Proving Temple's hypothesis for ¹A′, ³A′ and ³A″ in CHeH⁷⁺ (equilateral triangle, R = 0.8 bohr)

Two electrons move in the continuum around fixed nuclei: C, He and H form an equilateral triangle of side R, where R = 0.8. In atomic units Ĥ = h₁ + h₂ + 1/r₁₂, with h = −∇²/2 − 6/r_C − 2/r_He − 1/r_H. Energies omit the nuclear repulsion, 2/0.8 + 6/0.8 + 12/0.8 = 25. The point group is Cs, with C at (0.24, 0, 0), He at (−0.52, 0.26, 0) and H at (−0.37, −0.52, 0). In each of the sectors ¹A′ (totally symmetric), ³A′ and ³A″ (transforming like z), the levels are E₀ ≤ E₁ ≤ …, with each multiplet counted once. How much repulsion must a bound on E₁ keep for Temple's inequality to bound E₀?

Bounds are rounded outwards (lower ones and ρ down, upper ones up). Gaps and widths come from the printed numbers, and the gaps are rounded up.

For a normalized ψ of K symmetrized correlated Gaussians, λ = ⟨Ĥ⟩ is an upper bound and r = (Ĥ − λ)ψ is the residual. If λ < ρ ≤ E₁, then (Ĥ − E₀)(Ĥ − ρ) ≥ 0, which gives Temple's E₀ ≥ λ − ‖r‖²/(ρ − λ). Even with half its kinetic energy, h is certified to stay above −42. So with T the electrons' kinetic energy and any s > 0, Ĥ + c ≥ (T + s)/2 for c = 84 + s/2. Dividing the product by Ĥ + c discounts the residual's short wavelengths, and gives the weighted bound E₀ ≥ λ − μ(ρ + c)/(ρ − λ) for a certified μ ≥ 2⟨r|(T + s)⁻¹|r⟩. Both norms are rounded up far enough to cover the rounding of λ.

The states of h below −1.93 are counted by the eigenvalues above 1 of its Birman–Schwinger kernel. Expanding that in 1950 Sturmians, with a bound on the rest, shows that eigenvalue number 31 is at most 0.951, so there are only 30: 20×a′ + 10×a″. Gaussian orbitals |i⟩ approximate those, and 7×a′ + 3×a″ more, marked °, allow for correlation. Bounds on their residuals prove h ≥ Σ eᵢ|i⟩⟨i| − 1.93(1 − P), where P projects on all 40. These are the main ones used below, with their radius about the centre of charge, their mean inverse distance from each kind of centre (which shows where they sit) and their e:

orbital | √⟨r²⟩ | ⟨1/r_C⟩ | ⟨1/r_He⟩ | ⟨1/r_H⟩ | e
1a′ | 0.364 | 5.98 | 1.28 | 1.27 | −21.794
2a′ | 0.692 | 1.67 | 2.50 | 1.55 | −10.023
3a′ | 0.788 | 1.60 | 1.24 | 1.64 | −8.099
1a″ | 0.805 | 1.64 | 1.14 | 1.10 | −7.646
4a′ | 1.0 | 1.63 | 0.82 | 0.84 | −6.864
5a′ | 1.1 | 1.18 | 1.41 | 1.05 | −5.045
6a′ | 1.3 | 1.03 | 1.02 | 1.20 | −4.709
2a″ | 1.3 | 0.96 | 0.99 | 0.86 | −4.431
7a′ | 1.5 | 0.86 | 0.97 | 0.76 | −4.341
3a″ | 1.4 | 0.87 | 0.80 | 0.86 | −4.143
9a′ | 1.7 | 0.80 | 0.67 | 0.77 | −3.857
4a″ | 1.8 | 0.81 | 0.65 | 0.64 | −3.738
7a″ | 2.5 | 0.54 | 0.55 | 0.51 | −2.492
19a′ | 3.1 | 0.48 | 0.42 | 0.46 | −2.253
11a″° | 1.3 | 1.63 | 1.41 | 1.08 | −0.441
23a′° | 1.4 | 1.93 | 2.51 | 1.11 | −0.424
25a′° | 1.3 | 2.50 | 1.27 | 1.08 | −0.050

Without repulsion a configuration has its bare energy, the sum of its e. A state with an electron outside P is only known to lie above −21.794 − 1.93 = −23.724, a ceiling on every bound from these orbitals. Bazley's projection restores part of the repulsion: by Cauchy–Schwarz, 1/r₁₂ is at least the operator that is (Q r₁₂ Q)⁻¹ on a set Q of configurations and 0 elsewhere, so that replacement lowers every level. A bound is set either by an eigenvalue of the matrix inside Q or by something left outside. Q starts from the lowest two configurations. Each later step adds the lowest one outside if that holds the bound down, and otherwise the one that gains most at that step. The first few give a certificate: with their bare energies D on a diagonal and a rounded matrix M ≥ Q r₁₂ Q, completing squares in D + M⁻¹ − x leaves as many negative ones as there are eigenvalues below x. That is done with the exact M⁻¹ and shown rounded, without terms under 0.0005, and rounding M and x can leave it a little below the table's row for the same configurations. The conclusions use each table's last row, and not these short certificates. Each table also shows how far below λ the two bounds on E₀ fall with that ρ, rounded up.

¹A′ has 27·28/2 (a′⊗a′) + 13·14/2 (a″⊗a″) = 469 configurations. With K = 128 (5.1 s), λ = −39.993020, ‖r‖² = 7.17, s = 20, c = 94 and μ = 1.53×10⁻⁵.

added to Q | its bare energy | ρ set by | ρ | ρ − λ | Temple gap | weighted gap
nothing |  | 1a′ 2a′ | −31.82 | 8.173020 | 0.878 | 0.000117
(1a′)² | −21.794 − 21.794 = −43.588 | 1a′ 2a′ | −31.82 | 8.173020 | 0.878 | 0.000117
1a′ 2a′ | −21.794 − 10.023 = −31.817 | Q's matrix | −30.53 | 9.463020 | 0.758 | 0.000103
1a′ 5a′ | −21.794 − 5.045 = −26.839 | Q's matrix | −30.50 | 9.493020 | 0.756 | 0.000103
1a′ 7a′ | −21.794 − 4.341 = −26.135 | Q's matrix | −30.48 | 9.513020 | 0.754 | 0.000103
1a′ 6a′ | −21.794 − 4.709 = −26.503 | Q's matrix | −30.47 | 9.523020 | 0.753 | 0.000103
1a′ 23a′° | −21.794 − 0.424 = −22.218 | Q's matrix | −30.45 | 9.543020 | 0.752 | 0.000102
all 469 |  | Q's matrix | −30.29 | 9.703020 | 0.739 | 0.000101

Dropping the repulsion already gives ρ > λ. For the first three, with x = −30.501:

rows of M | rows of M⁻¹, to four decimals | diagonal of D + M⁻¹ − x
0.367  −0.077  −0.017 | 2.7878  0.2834  0.0762 | −10.2992
−0.077  0.793  −0.132 | 0.2834  1.3152  0.1603 | −0.0008
−0.017  −0.132  1.113 | 0.0762  0.1603  0.9186 | 4.5806

The quadratic form is about −10.299(v₁ − 0.028v₂ − 0.007v₃)² + 4.581(v₃ + 0.035v₂)² + 0.0013v₂². Outside Q nothing is below 1a′ 3a′ at −29.893, so E₁ ≥ −30.501, against the table's −30.50.

³A′ has 27·26/2 (a′⊗a′) + 13·12/2 (a″⊗a″) = 429 configurations. With K = 256 (20 s), λ = −30.45995, ‖r‖² = 5.24, s = 20, c = 94 and μ = 3.07×10⁻⁵.

added to Q | its bare energy | ρ set by | ρ | ρ − λ | Temple gap | weighted gap
nothing |  | 1a′ 3a′ | −29.893 | 0.56695 | 9.25 | 0.00348
1a′ 2a′ | −21.794 − 10.023 = −31.817 | 1a′ 3a′ | −29.893 | 0.56695 | 9.25 | 0.00348
1a′ 3a′ | −21.794 − 8.099 = −29.893 | Q's matrix | −28.679 | 1.78095 | 2.95 | 0.00113
1a′ 9a′ | −21.794 − 3.857 = −25.651 | 1a′ 4a′ | −28.658 | 1.80195 | 2.91 | 0.00112
1a′ 4a′ | −21.794 − 6.864 = −28.658 | Q's matrix | −28.648 | 1.81195 | 2.90 | 0.00111
1a′ 25a′° | −21.794 − 0.050 = −21.844 | Q's matrix | −28.631 | 1.82895 | 2.87 | 0.00110
1a′ 19a′ | −21.794 − 2.253 = −24.047 | Q's matrix | −28.611 | 1.84895 | 2.84 | 0.00109
all 429 |  | Q's matrix | −28.526 | 1.93395 | 2.71 | 0.00104

Dropping the repulsion already gives ρ > λ. For the first three, with x = −28.651:

rows of M | rows of M⁻¹, to four decimals | diagonal of D + M⁻¹ − x
0.839  −0.001  0.005 | 1.1919  0.0006  −0.0035 | −1.9741
−0.001  0.825  −0.203 | 0.0006  1.2498  0.1532 | 0.0078
0.005  −0.203  1.656 | −0.0035  0.1532  0.6227 | 3.6227

The quadratic form is about 3.623(v₃ − 0.001v₁ + 0.042v₂)² − 1.974v₁² + 0.0013v₂². Outside Q nothing is below 1a′ 4a′ at −28.658, so E₁ ≥ −28.658.

³A″ has 27·13 (a′⊗a″) = 351 configurations. With K = 256 (31 s), λ = −28.02189, ‖r‖² = 6.20, s = 20, c = 94 and μ = 5.30×10⁻⁵.

added to Q | its bare energy | ρ set by | ρ | ρ − λ | Temple gap | weighted gap
nothing |  | 1a′ 2a″ | −26.225 | 1.79689 | 3.46 | 0.00200
1a′ 1a″ | −21.794 − 7.646 = −29.440 | 1a′ 2a″ | −26.225 | 1.79689 | 3.46 | 0.00200
1a′ 2a″ | −21.794 − 4.431 = −26.225 | 1a′ 3a″ | −25.937 | 2.08489 | 2.98 | 0.00174
1a′ 3a″ | −21.794 − 4.143 = −25.937 | 1a′ 4a″ | −25.532 | 2.48989 | 2.50 | 0.00146
1a′ 4a″ | −21.794 − 3.738 = −25.532 | Q's matrix | −25.438 | 2.58389 | 2.40 | 0.00141
1a′ 7a″ | −21.794 − 2.492 = −24.286 | Q's matrix | −25.417 | 2.60489 | 2.39 | 0.00140
1a′ 11a″° | −21.794 − 0.441 = −22.235 | Q's matrix | −25.395 | 2.62689 | 2.37 | 0.00139
all 351 |  | Q's matrix | −25.356 | 2.66589 | 2.33 | 0.00137

Dropping the repulsion already gives ρ > λ. For the first three, with x = −25.439:

rows of M | rows of M⁻¹, to four decimals | diagonal of D + M⁻¹ − x
0.817  −0.116  −0.016 | 1.2401  0.1111  0.0145 | −2.7609
−0.116  1.294  0.004 | 0.1111  0.7828  −0.0010 | −0.0032
−0.016  0.004  1.338 | 0.0145  −0.0010  0.7476 | 0.2496

The quadratic form is about −2.761(v₁ − 0.040v₂ − 0.005v₃)² + 0.250(v₃ − 0.002v₂)² + 0.0012v₂². Outside Q nothing is below 1a′ 4a″ at −25.532, so E₁ ≥ −25.532.

Below, E₀ is enclosed by λ and the smallest gap. Separate Ritz calculations bound E₁ from above. The width of E₀'s enclosure is given relative to the ionization energy (the ion's ground energy, from a separate trial function, less this level's upper bound: −21.783 + 39.993 = 18.210 for ¹A′, −21.783 + 30.459 = 8.676 for ³A′, −21.783 + 28.021 = 6.238 for ³A″).

sector | leading configurations of E₀ → E₁ (uncertified) | E₀ | width | E₁ | E₁ − E₀
¹A′ | (1a′)² (99%) → 1a′ 2a′ (98%) | [−39.993121, −39.993020] | 0.00055% | [−30.29, −30.200] | [9.703, 9.794]
³A′ | 1a′ 2a′ (over 99%) → 1a′ 3a′ (99%) | [−30.46099, −30.45995] | 0.012% | [−28.526, −28.488] | [1.933, 1.973]
³A″ | 1a′ 1a″ (98%) → 1a′ 2a″ (97%) | [−28.02326, −28.02189] | 0.022% | [−25.356, −25.316] | [2.665, 2.708]

The second Ritz value of ψ's Gaussians, −30.104 in ¹A′, −28.265 in ³A′ and −25.253 in ³A″, is above E₁ and would be a false ρ. The lowest triplet is ³A′, as the same methods give ³A″ ≥ −28.02326.